Counting the bound states of a Gaussian shell

In the continuum in three dimensions, H = −∇² + V(r) (ħ = 1, mass ½), with V(r) = −40e^(−(r − 1)²). For E = 0, −14 and −26, limit the number N(ℓ) of levels below E with angular momentum ℓ, and the total Σ(2ℓ + 1)N(ℓ).

Limits and their constants are rounded outwards to the digits shown (lower ones down, upper ones up), before being turned into whole counts. The tables' limits and the percentages come from the printed numbers.

In t = ln r, N(ℓ) counts the levels of −d²/dt² − q below −λ², where λ = ℓ + ½ and q = r²(E − V). At E = 0, q = 40r²e^(−(r − 1)²), which peaks at r ≈ 1.6. As q ≤ 71.48 ≤ 8.5², only ℓ ≤ 7 can count (Hardy). Each nodal interval needs its own share of ∫q₊^p dt, where q₊ = max(q, 0) (Bargmann for p = 1, otherwise Glaser–Martin–Grosse–Thirring):
∫q₊ dt ≈ 72.680, times 1/2, gives N ≤ 36.34/λ
∫q₊² dt ≈ 3510.6, times 3/16, gives N ≤ 658.3/λ³
∫q₊⁴ dt ≈ 1.2412×10⁷, times 945/8192, gives N ≤ 1432000/λ⁷
Solvable wells in t, with y ∝ r^b, give both limits. Morse's c + A(2y − y²) has ⌈(√A − √(λ² − c))/|b| − ½⌉ levels. Pöschl and Teller's c + Ay/(1 + y)² has ⌈(√(A + b²/4) − 2√(λ² − c))/b − ½⌉ levels. A negative count means none. Interval arithmetic proves:
(a) Aimed at ℓ = 5, y = (r/1.6)^(2/3) allows q ≥ −294.52 + 360(2y − y²), so N ≥ ⌈27.960 − 3√(λ² + 294.52)/2⌉.
(b) Aimed at ℓ = 0, y = (r/1.8)² allows q ≥ −1.43 + 61(2y − y²), so N ≥ ⌈3.405 − √(λ² + 1.43)/2⌉.
(c) Aimed at ℓ = 5, y = (r/1.6)⁴ allows q ≤ 12.45 + 240y/(1 + y)², so N ≤ ⌈3.406 − √(λ² − 12.45)/2⌉ for λ² > 12.45.
(d) Aimed at ℓ = 0, y = (r/1.5)³ allows q ≤ 0.15 + 300y/(1 + y)², so N ≤ ⌈5.296 − 2√(λ² − 0.15)/3⌉.
The table has the three integral limits that depend on λ, which are to be rounded down, and the lettered ones, which are to be rounded up. Then come the range that all the limits prove, and the true N from a validated node count.
ℓ | p=1 | p=2 | p=4 | (a) | (b) | (c) | (d) | proved | N
0 | 72.7 | 5270 | 184000000 | 2.20 | 2.75 | none | 5.09 | 3–6 | 4
1 | 24.3 | 196 | 83900 | 2.11 | 2.44 | none | 4.33 | 3–5 | 4
2 | 14.6 | 42.2 | 2350 | 1.94 | 2.01 | none | 3.65 | 3–4 | 3
3 | 10.4 | 15.4 | 223 | 1.68 | 1.55 | none | 2.98 | 2–3 | 3
4 | 8.08 | 7.23 | 38.4 | 1.34 | 1.07 | 2.01 | 2.31 | 2–3 | 2
5 | 6.61 | 3.96 | 9.41 | 0.92 | 0.59 | 1.30 | 1.64 | 1–2 | 2
6 | 5.60 | 2.40 | 2.93 | 0.43 | 0.10 | 0.68 | 0.98 | 1 | 1
7 | 4.85 | 1.57 | 1.08 | −0.14 | −0.40 | 0.10 | 0.31 | 0–1 | 1
The total, 120, is bracketed by 3 + 9 + 15 + 14 + 18 + 11 + 13 = 83 and 6 + 15 + 20 + 21 + 27 + 22 + 13 + 15 = 139. For ℓ ≤ 7, Bargmann alone allows 547, and all the integrals 421. Numerically, as λ rises from ½, N drops at λ ≈ 1.63, 3.63, 5.61 and 7.54. These have Σλ ≈ 18.41 and Σλ³ ≈ 657.4, which are 51% and 99.9% of their Lieb–Thirring limits, 36.34 and 658.3.

At E = −14, q = 40r²e^(−(r − 1)²) − 14r², which peaks at r ≈ 1.4 and vanishes at 2.02. As q ≤ 39.39 ≤ 6.5², only ℓ ≤ 5 can count. The integrals are about 31.764, 862.70 and 937400, so N ≤ 15.89/λ, 161.8/λ³ and 108200/λ⁷.
(a) Aimed at ℓ = 4, y = (r/1.4)^(3/2) allows q ≥ −38.12 + 76(2y − y²), so N ≥ ⌈5.311 − 2√(λ² + 38.12)/3⌉.
(b) Aimed at ℓ = 0, y = (r/1.5)^(5/2) allows q ≥ −0.28 + 34(2y − y²), so N ≥ ⌈1.832 − 2√(λ² + 0.28)/5⌉.
(c) Aimed at ℓ = 4, y = (r/1.4)⁴ allows q ≤ 3.43 + 144y/(1 + y)², so N ≤ ⌈2.542 − √(λ² − 3.43)/2⌉ for λ² > 3.43.
(d) Aimed at ℓ = 0, y = (r/1.2)⁴ allows q ≤ 0.2 + 196y/(1 + y)², so N ≤ ⌈3.036 − √(λ² − 0.2)/2⌉.
ℓ | p=1 | p=2 | p=4 | (a) | (b) | (c) | (d) | proved | N
0 | 31.8 | 1300 | 13900000 | 1.18 | 1.54 | none | 2.93 | 2–3 | 2
1 | 10.6 | 47.95 | 6340 | 1.07 | 1.19 | none | 2.33 | 2–3 | 2
2 | 6.36 | 10.4 | 178 | 0.87 | 0.80 | 1.71 | 1.81 | 1–2 | 2
3 | 4.54 | 3.78 | 16.9 | 0.57 | 0.41 | 1.06 | 1.31 | 1–2 | 1
4 | 3.54 | 1.78 | 2.90 | 0.21 | 0.01 | 0.50 | 0.80 | 1 | 1
5 | 2.89 | 0.98 | 0.72 | −0.21 | −0.38 | −0.04 | 0.30 | 0 | 0
The total, 34, is bracketed by 2 + 6 + 5 + 7 + 9 = 29 and 3 + 9 + 10 + 14 + 9 = 45.

At E = −26, q = 40r²e^(−(r − 1)²) − 26r², which peaks at r ≈ 1.2 and vanishes at 0.344 and 1.66. As q ≤ 18.09 ≤ 4.5², only ℓ ≤ 3 can count. The integrals are about 11.7201, 150.76 and 34865, so N ≤ 5.861/λ, 28.27/λ³ and 4022/λ⁷.
(a) Aimed at ℓ = 2, y = (r/1.2)^(3/2) allows q ≥ −30.36 + 47(2y − y²), so N ≥ ⌈4.070 − 2√(λ² + 30.36)/3⌉.
(b) Aimed at ℓ = 0, y = (r/1.3)³ allows q ≥ −0.68 + 17(2y − y²), so N ≥ ⌈0.874 − √(λ² + 0.68)/3⌉.
(c) Aimed at ℓ = 2, y = (r/1.2)⁶ allows q ≤ 3.21 + 64y/(1 + y)², so N ≤ ⌈0.925 − √(λ² − 3.21)/3⌉ for λ² > 3.21.
(d) Aimed at ℓ = 0, y = (r/1.1)⁶ allows q ≤ 0.18 + 128y/(1 + y)², so N ≤ ⌈1.451 − √(λ² − 0.18)/3⌉.
ℓ | p=1 | p=2 | p=4 | (a) | (b) | (c) | (d) | proved | N
0 | 11.8 | 227 | 515000 | 0.38 | 0.55 | none | 1.37 | 1–2 | 1
1 | 3.91 | 8.38 | 236 | 0.26 | 0.30 | none | 0.98 | 1 | 1
2 | 2.35 | 1.81 | 6.59 | 0.03 | −0.01 | 0.35 | 0.63 | 1 | 1
3 | 1.68 | 0.66 | 0.63 | −0.29 | −0.33 | −0.07 | 0.30 | 0 | 0
The total, 9, is bracketed by 1 + 3 + 5 = 9 and 2 + 3 + 5 = 10.